Casimir bounds for Cr₅Ni as a triangular prism

Sites 1, 2, 3, 5, 6 are Cr³⁺ (s = 3/2); site 4 is Ni²⁺ (s = 1). H = Σ J Sᵢ·Sⱼ over 9 bonds (model values, cm⁻¹):
J = 20 on 1–4, 4–5, 4–6
J = 12 on 2–5, 3–6
J = 6 on 1–2, 1–3
J = 4 on 2–3, 5–6
Bound E₀, the lowest of its 3072 energies, by splitting H into solvable pieces.

Bounds are rounded outwards (lower ones down, upper ones up). Gaps, the slack and its shares come from the printed numbers.

If H is a sum of pieces, E₀ is at least the sum of their lowest eigenvalues. S(A) sums the spins on the sites A, so S(A)² = Σ s(s+1) + 2Σ Sᵢ·Sⱼ. Two such spins of sizes a and b, coupled to c (written a ⊗ b → c), have S(A)·S(B) = [c(c+1) − a(a+1) − b(b+1)]/2. Images are under (2 3)(5 6).

Minimizing each bond, E₀ ≥ −2×6×(3/2)×(3/2 + 1) − 3×20×1×(3/2 + 1) − 2×4×(3/2)×(3/2 + 1) − 2×12×(3/2)×(3/2 + 1) = −315. That would need S₂·S(1,3,5) = −3×3.75 = −11.25, below its minimum −8.25.

A star is a site with some of its neighbours. A linear program shares the couplings among stars:
  2 S₂·S(1,3,5) ≥ −2×(3/2)×(9/2 + 1) = −16.5; likewise S₃·S(1,2,6)
  20 S₄·S(1,5,6) ≥ −20×1×(9/2 + 1) = −110
  4 S₂·S(1,5) ≥ −4×(3/2)×(3 + 1) = −24; likewise S₃·S(1,6)
  2 S₅·S(2,6) ≥ −2×(3/2)×(3 + 1) = −12; likewise S₆·S(3,5)
  4 S₂·S₅ ≥ −4×(3/2)×(3/2 + 1) = −15; likewise S₃·S₆
Pairs in several pieces get their full J: 4 + 2 = 6 on 1–2; 2×2 = 4 on 2–3, 5–6; 2×4 + 2×2 = 12 on 2–5 (and pairs equivalent by symmetry). So E₀ ≥ −2×16.5 − 110 − 2×24 − 2×12 − 2×15 = −245. No weights do better: ⟨Sᵢ·Sⱼ⟩ = −2.25 on 1–2, 1–3, 2–3, 5–6; −2.5 on 1–4; −3.75 on 2–5, 3–6; −1.5 on 4–5, 4–6 obeys all such inequalities at this energy. But it makes S(1,2,3)² = 11.25 + 2×(−3×2.25) = −2.25, below its minimum 0.75.

Adding triangles:
  12 S₄·S(1,5,6) ≥ −12×1×(9/2 + 1) = −66
  2 S(1,2,3)² ≥ 2×(1/2)×(3/2) = 1.5
  2 S₂·S(1,5) ≥ −2×(3/2)×(3 + 1) = −12; likewise S₃·S(1,6)
  4 S₄·S(1,5) ≥ −4×1×(3 + 1) = −16; likewise S₄·S(1,6)
  2 S(4,5,6)² ≥ 0
  10 S₂·S₅ ≥ −10×(3/2)×(3/2 + 1) = −37.5; likewise S₃·S₆
Pairs in several pieces get their full J: 4 + 2 = 6 on 1–2; 12 + 2×4 = 20 on 1–4, 4–5; 10 + 2 = 12 on 2–5 (and pairs equivalent by symmetry). Subtract the squares' s(s+1) terms, 2×2 + 10×3.75 = 41.5. So E₀ ≥ −66 + 1.5 − 2×12 − 2×16 − 2×37.5 − 41.5 = −237. Bicliques such as S(1,5)·S(2,4) gain nothing.

S(A)², S(B)² and S(A)·S(B) commute, so mixed pieces are solvable too, bonded or not:
  6 S(2,3)·S(1,5,6) + 5 S(2,3)² + 1.5 S(1,5,6)² is least at 3 ⊗ 9/2 → 3/2: 6×(−16.5) + 5×12 + 1.5×24.75 = −1.875
  −6 S(2,5)·S(3,6) + 3 S(2,5)² + 3 S(3,6)² is least at 0 ⊗ 0 → 0: −6×0 + 3×0 + 3×0 = 0
  20 S₄·S(1,5,6) + 2 S(1,5,6)² is least at 1 ⊗ 9/2 → 7/2: 20×(−5.5) + 2×24.75 = −60.5
  −7 S₁·S(5,6) + 1.5 S(5,6)² is least at 3/2 ⊗ 3 → 9/2: −7×4.5 + 1.5×12 = −13.5
Pairs in several pieces get their full J: 4 + 3 − 7 = 0 on 1–5; 10 − 6 = 4 on 2–3; 2×6 = 12 on 2–5; 6 − 6 = 0 on 2–6; 4 + 2×3 − 6 = 4 on 5–6. Subtract the squares' s(s+1) terms, 35.5×3.75 = 133.125. So E₀ ≥ −1.875 − 60.5 − 13.5 − 133.125 = −209.

Any state's mean energy bounds E₀ from above. A collinear state with 2, 3, 4 down frustrates 2–3, 5–6 and gives −3×30 − 2×27 − 2×13.5 + 2×9 = −153. In a coupled state Sᵢ acts as gᵢS(A) (projection theorem), with g = 1 at first. Joining A to B adds the energy K times the product S(A)·S(B), where K = Σ J gᵢgⱼ over the bonds between them:
  Align S(1,5) to 3: g = 1/2.
  Align S(3,4) to 5/2: g = 2/5 for s = 1 and 3/5 for s = 3/2.
  S(1,5) with S₂, 3 ⊗ 3/2 → 3/2: product (3.75 − 12 − 3.75)/2 = −6, K = 6×(1/2) + 12×(1/2) = 9, energy −54; g scales by (12 − 6)/3.75 = 8/5 and −3/5.
  S(1,2,5) with S₆, 3/2 ⊗ 3/2 → 3: product (12 − 3.75 − 3.75)/2 = 2.25, K = 4×(4/5) = 3.2, energy 7.2; g scales by 1/2 and 1/2.
  S(1,2,5,6) with S(3,4), 3 ⊗ 5/2 → 1/2: product (0.75 − 12 − 8.75)/2 = −10, K = 6×(2/5)×(3/5) + 2×20×(2/5)×(2/5) + 4×(−3/10)×(3/5) + 12×(1/2)×(3/5) + 20×(2/5)×(1/2) = 14.72, energy −147.2.
So E₀ ≤ −54 + 7.2 − 147.2 = −194, with S = 1/2.

method | certified E₀ | relative gap to −201.93
9 bonds | ≥ −315.00 | 56%
+ 24 stars | ≥ −245.00 | 21%
+ 2 triangles | ≥ −237.00 | 17%
+ 3 bicliques | ≥ −237.00 | 17%
4 pieces as above | ≥ −209.00 | 3.5%
SDP, ⟨O†O⟩ ≥ 0 for O linear in the spins (9 moments, <0.1 s) | ≥ −269.32 | 33%
SDP, O quadratic (75 moments, <0.1 s) | ≥ −203.08 | 0.57%
collinear | ≤ −153.00 | 24%
coupled | ≤ −194.00 | 3.9%
diagonalization (blocks ≤ 100, <0.1 s) | −201.94 to −201.93 | 0

Uncertified ⟨Sᵢ·Sⱼ⟩, averaged over images, in the ground state (coupled state in brackets): −2.45 (−2.70) on 1–2, −1.89 (−1.60) on 1–4, 1.35 (1.80) on 2–3, −3.32 (−3.00) on 2–5, −1.64 (−1.80) on 4–5, 1.35 (1.80) on 5–6. The last split's slack, −201.93 + 209 = 7.07, divides among its pieces by how far their means in that state (from unrounded correlations) exceed their minima:
piece | mean | minimum | share with images
−6 S(2,5)·S(3,6) + 3 S(2,5)² + 3 S(3,6)² | 4.9 | 0 | 69%
20 S₄·S(1,5,6) + 2 S(1,5,6)² | −59.60 | −60.5 | 13%
−7 S₁·S(5,6) + 1.5 S(5,6)² | −12.80 | −13.5 | 10%
6 S(2,3)·S(1,5,6) + 5 S(2,3)² + 1.5 S(1,5,6)² | −1.32 | −1.875 | 8%

Diagonalization finds S = 1/2 for the ground state. It puts other total spins, led by 3/2, above −189.62, so at least 12.31 cm⁻¹ higher.